A two-dimensional donor with Rashba coupling, in a Zeeman field

In effective atomic units, H = ½p² + (σ_xp_y − σ_yp_x) − 2σ_z − 1/r, with Pauli matrices σ. Enclose E, the lowest level with J_z = L_z + σ_z/2 = 1/2, in the 2D continuum.

Bounds, including intermediate ones, are rounded outwards (lower ones down, upper ones up), and each ε up to which W ≥ 0 is proved is rounded down. Gaps and percentages come from the printed numbers.

Without the attraction, H₀ has the lowest band ½p² − √(p_y² + p_x² + 2²). At its minimum the spin lies along the field, and the energy is E₀ = −2.

Absorbing the coupling into a matrix gauge field costs at most (1 + 1)/2, so the diamagnetic inequality gives E ≥ −2 − 1 − 2 = −5. Giving 0.355p² to the attraction puts its lowest level in this sector, n = 1/2, at −2/0.71. Then the band of H₀ − 0.355p² starts at −1²/0.58 − 0.29·2²/2 ≥ −2.305. Together, E ≥ −5.122. From above, the trial function e^(−λr) with n, m, spin = 1/2, 0, ↑ has ⟨H⟩ = 0.5λ² − 2λ − 2, and λ = 2 gives E ≤ −4.

To prove E ≥ ε, show that H − ε has no negative eigenvalue. For a share t of the kinetic energy, write H − ε = [t(p² + λ²)/2 − 1/r] + W. The bracket is diagonal in the Sturmians, which are Coulomb functions with the common exponent λ and ⟨1/r⟩ = 1. Its entries are tλn − 1, with n = radial nodes + |m| + ½, so only the first few are negative. If W ≥ 0, then W ≥ WP(PWP)⁻¹PW for any projector P (Aronszajn), and with P on a few Sturmians that leaves a finite matrix. For one function φ, with w = ⟨s, Wφ⟩ on each Sturmian s, the determinant changes sign, so that one negative eigenvalue is lifted, if ⟨φ, Wφ⟩ + Σw²/(tλn − 1) < 0. Sturmians left out of a table have w = 0.

Take t = 0.713, λ = 2.5 and ε = −4.557. Then the band of H₀ − 0.3565p² starts at −1²/0.574 − 0.287·2²/2 ≥ −2.31617. That is at least ε + tλ²/2 = −2.328875, so W ≥ 0. For the single Sturmian φ with n, m, spin = 1/2, 0, ↑,
  Wφ = [0.35875/r + 1.432 + (σ_xp_y − σ_yp_x) − 2σ_z]φ.
The table has each operator's element between s and φ at λ = 1. By scaling, w is their sum with the weights 1.432/2.5 = 0.5728, 1 and −2/2.5 = −0.8, plus 0.35875 for s = φ.
s (n, m, spin) | overlap | σ_xp_y − σ_yp_x | σ_z | w | tλn − 1 | w²/(tλn − 1)
1/2, 0, ↑ | 1/2 | 0 | 1/2 | 0.24515 | −0.10875 | −0.55263
3/2, 0, ↑ | −1/2 | 0 | −1/2 | 0.11360 | 1.67375 | 0.0077102
3/2, 1, ↓ | 0 | √2/2 | 0 | 0.70711 | 1.67375 | 0.29873
The last column and ⟨φ, Wφ⟩ = 0.24515 add up to −0.0010 < 0. That lifts the bracket's only negative entry, so E ≥ −4.557.

A mixture φ = Σ c·s does better, at t = 0.7, λ = 2.5 and ε = −4.47. Then the band of H₀ − 0.35p² starts at −1²/0.6 − 0.3·2²/2 = −34/15. That covers ε + tλ²/2 = −2.2825. With ⟨X⟩ for ⟨s, Xφ⟩ at λ = 2.5,
  w = ⟨s, Wφ⟩ = 0.75·n·c + 1.345⟨1⟩ + ⟨σ_xp_y − σ_yp_x⟩ − 2⟨σ_z⟩.
s (n, m, spin) | c | ⟨1⟩ | ⟨σ_xp_y − σ_yp_x⟩ | ⟨σ_z⟩ | w | tλn − 1 | w²/(tλn − 1)
1/2, 0, ↑ | 15 | 3.200 | −1.414 | 3.200 | 2.115 | −0.125 | −35.79
3/2, 0, ↑ | −1 | −3.600 | 0 | −3.600 | 1.233 | 1.625 | 0.9356
3/2, 1, ↓ | −2 | −1.2000 | 10.607 | 1.2000 | 4.343 | 1.625 | 11.61
5/2, 0, ↑ | 0 | 0.4000 | 1.414 | 0.4000 | 1.152 | 3.375 | 0.3932
5/2, 1, ↓ | 0 | 0.6928 | −1.225 | −0.6928 | 1.092 | 3.375 | 0.3533
Here Σ cw = 21.81 and the last column sums to −22.50. Their total is negative, so E ≥ −4.47.

Now P takes all Sturmians with n ≤ N. The upper bound is Rayleigh–Ritz's in the same shells, with its own λ, and both are checked in interval arithmetic.
N | functions | λ | t | lower | upper | gap/binding | seconds, given λ
1/2 | 1 | 2.7 | 0.656 | −4.536 | −4.00 | 0.22 | 0.01
3/2 | 3 | 2.7 | 0.64 | −4.45705 | −4.4538 | 0.0013 | 0.009
5/2 | 5 | 3 | 0.5439 | −4.456441 | −4.456333 | 4.4e-5 | 0.01
9/2 | 9 | 3 | 0.54 | −4.456429173 | −4.456429102 | 2.9e-8 | 0.009
The binding energy obeys 2.456429102 ≤ E₀ − E ≤ 2.456429173, and relative gaps use its lower end. The earlier lower bounds fall short of the best upper one by 22% (diamagnetic inequality), 27% (shared kinetic energy), 4.1% (one-function projection) and 0.55% (mixture).

Perturbation theory from −2 adds −2 at first order, and −1 (|m| = 1) at second order. Its total, −5.000, is below the best lower bound by 22% of the binding energy.

At N = 5/2 and λ = 3, a small t leaves more Sturmians with tλn < 1, and a large t makes W ≥ 0 fail sooner:
t | 1/(tλ) | W ≥ 0 is proved up to ε = | lower
0.05 | 6.67 | −2.225 | none found
0.1 | 3.33 | −2.450 | −4.81
0.3 | 1.11 | −3.350 | −4.45697
0.5439 | 0.613 | −4.4561 | −4.456441
0.77 | 0.433 | −6.099 | −6.10

The best Ritz function's moments (uncertified), with the first trial's in brackets, are ⟨1/r⟩ ≈ 4.41 (4.00), ⟨r⟩ ≈ 0.436 (0.500), ⟨σ_xp_y − σ_yp_x⟩ ≈ −0.958 (0) and ⟨σ_z⟩ ≈ 0.887 (1.00). The weights of abs(m) = 0 and 1 are 0.9433 and 0.0567.

Varying a factor on the coupling, which leaves E₀ the same:
factor | binding at least | at most
0.3 | 2.0390 | 2.0391
0.7 | 2.2176 | 2.2177
1 | 2.4564 | 2.4565
1.4 | 2.9322 | 2.9324

The sector's lowest level of H + gσ_z is concave in g, and its slope is the mean ⟨σ_z⟩. So the chords between lower bounds at ±g and E ≤ −4.456429102 enclose that mean.
g | lower at g | lower at −g | mean ≥ | ≤
0.6 | −3.935998084 | −4.997128408 | 0.867 | 0.902
0.06 | −4.403331673 | −4.509725627 | 0.8849 | 0.8883
0.006 | −4.451110332 | −4.461750004 | 0.88646 | 0.88682